The order of the levels of a one-electron model of Lv

In the continuum in three dimensions, H = −½∇² + V(r) in atomic units, with V(r) = −(1 + 115/(1 + 5(e^(1.4r) − 1)))/r. The parameters are round model values. A level's label starts with its number of radial nodes plus ℓ + 1. In what order do the bound levels come, as 116 spin-½ particles fill them, and how short a proof does each step have?

Bounds are rounded outwards (lower ones down, upper ones up), and each staircase's heights away from the curve that it bounds, sometimes with an extra margin. Gaps between levels come from the printed numbers.

At a fixed energy ε, w = √r times the radial function obeys w″ = Qw in the variable ln r, with Q = (ℓ + ½)² + 2r²(V − ε). By Sturm's theorem its zeros count the sector's levels below ε, and raising Q can only remove zeros. So a staircase above Q can prove that one level is below ε, and a staircase below Q that the next is above. The table lists consecutive levels from a validated integration, leaving out the deepest, with the running number of states. It then gives the gap to the next level, between the middles of their intervals and relative to the lower one's binding energy, a separating ε, and the fewest steps found for the two staircases, with at most 60 each and round radii.

level | E between | states | gap | ε | steps
5d | −10.30 and −10.29 | 78 | 69% | −5 | 14 + 19
5f | −3.2375 and −3.2374 | 92 | 2.1% | – | none found
6s | −3.1691 and −3.1690 | 94 | 32% | – | none found
6p | −2.157 and −2.156 | 100 | 73% | −1.1 | 30 + 32
6d | −0.5764 and −0.5763 | 110 | 53% | – | none found
7s | −0.2724 and −0.2723 | 112 | 49% | – | none found
7p | −0.1384 and −0.1383 | 118 | 41% | – | none found
8s | −0.08134 and −0.08133 | 120 | 30% | – | none found
8p | −0.05676 and −0.05675 | 126 | 2.8% | – | none found
7d | −0.05517 and −0.05516 | 136 | – | – | –
In this model the 116 particles leave two places free in 7p.

One of these pairs of staircases is written out below. On a step of height ±k², let a be k times its length in ln r. Then y = w′/w becomes k(y + k tanh a)/(k + y tanh a) for +k², and k(y − k tan a)/(k + y tan a) for −k². A finite first step starts w at y = k, and the last step adds a zero if it's entered with y < −k. A wall is an infinitely high step, which starts w at zero or ends the count. Each row gives the radius where a step ends, its height (proved in interval arithmetic), a, the new y and the zeros so far. The proof itself uses unrounded a and y.

For 5d < −5, Q = 6.25 − 2r + 10r² − 230r/(5e^(1.4r) − 4), and a staircase above Q must give at least three zeros:
r | height | a | y | zeros
0.024 | 6.3 | – | 2.510 | 0
0.039 | 1.5 | 0.5946 | 1.511 | 0
0.052 | −0.8 | 0.2573 | 0.8833 | 0
0.067 | −2.5 | 0.4007 | 0.1726 | 0
0.086 | −4.1 | 0.5055 | −0.9054 | 0
0.16 | −5.9 | 1.508 | 8.023 | 1
0.2 | −10.1 | 0.7092 | 1.673 | 1
0.49 | −11.3 | 3.012 | 2.256 | 2
0.62 | −9.1 | 0.7099 | −0.2047 | 2
0.73 | −6.8 | 0.4259 | −1.439 | 2
0.87 | −3.4 | 0.3235 | −2.786 | 2
1.1 | 3.1 | 0.4130 | −5.503 | 2
1.7 | 24 | 2.133 | 8.027 | 3
∞ | wall | – | – | 3

For 5f > −5, Q = 12.25 − 2r + 10r² − 230r/(5e^(1.4r) − 4), and a staircase below Q must give at most one zero:
r | height | a | y | zeros
0.054 | 3.25 | – | 1.803 | 0
0.07 | 1.53 | 0.3210 | 1.506 | 0
0.084 | 0.25 | 0.09116 | 1.218 | 0
0.098 | −0.84 | 0.1413 | 0.9145 | 0
0.11 | −1.66 | 0.1488 | 0.6520 | 0
0.125 | −2.55 | 0.2041 | 0.2963 | 0
0.14 | −3.3 | 0.2059 | −0.08029 | 0
0.155 | −3.94 | 0.2020 | −0.4909 | 0
0.175 | −4.65 | 0.2617 | −1.138 | 0
0.21 | −5.56 | 0.4299 | −2.850 | 0
0.45 | −6.61 | 1.959 | 0.9251 | 1
0.52 | −5.84 | 0.3494 | 0.03916 | 1
0.58 | −4.91 | 0.2420 | −0.5055 | 1
0.65 | −3.92 | 0.2256 | −1.020 | 1
0.73 | −2.58 | 0.1864 | −1.503 | 1
0.83 | −0.86 | 0.1191 | −2.001 | 1
0.97 | 1.54 | 0.1934 | −2.550 | 1
1.2 | 5.27 | 0.4885 | −3.040 | 1
∞ | 12.15 | – | k ≈ 3.486 | 1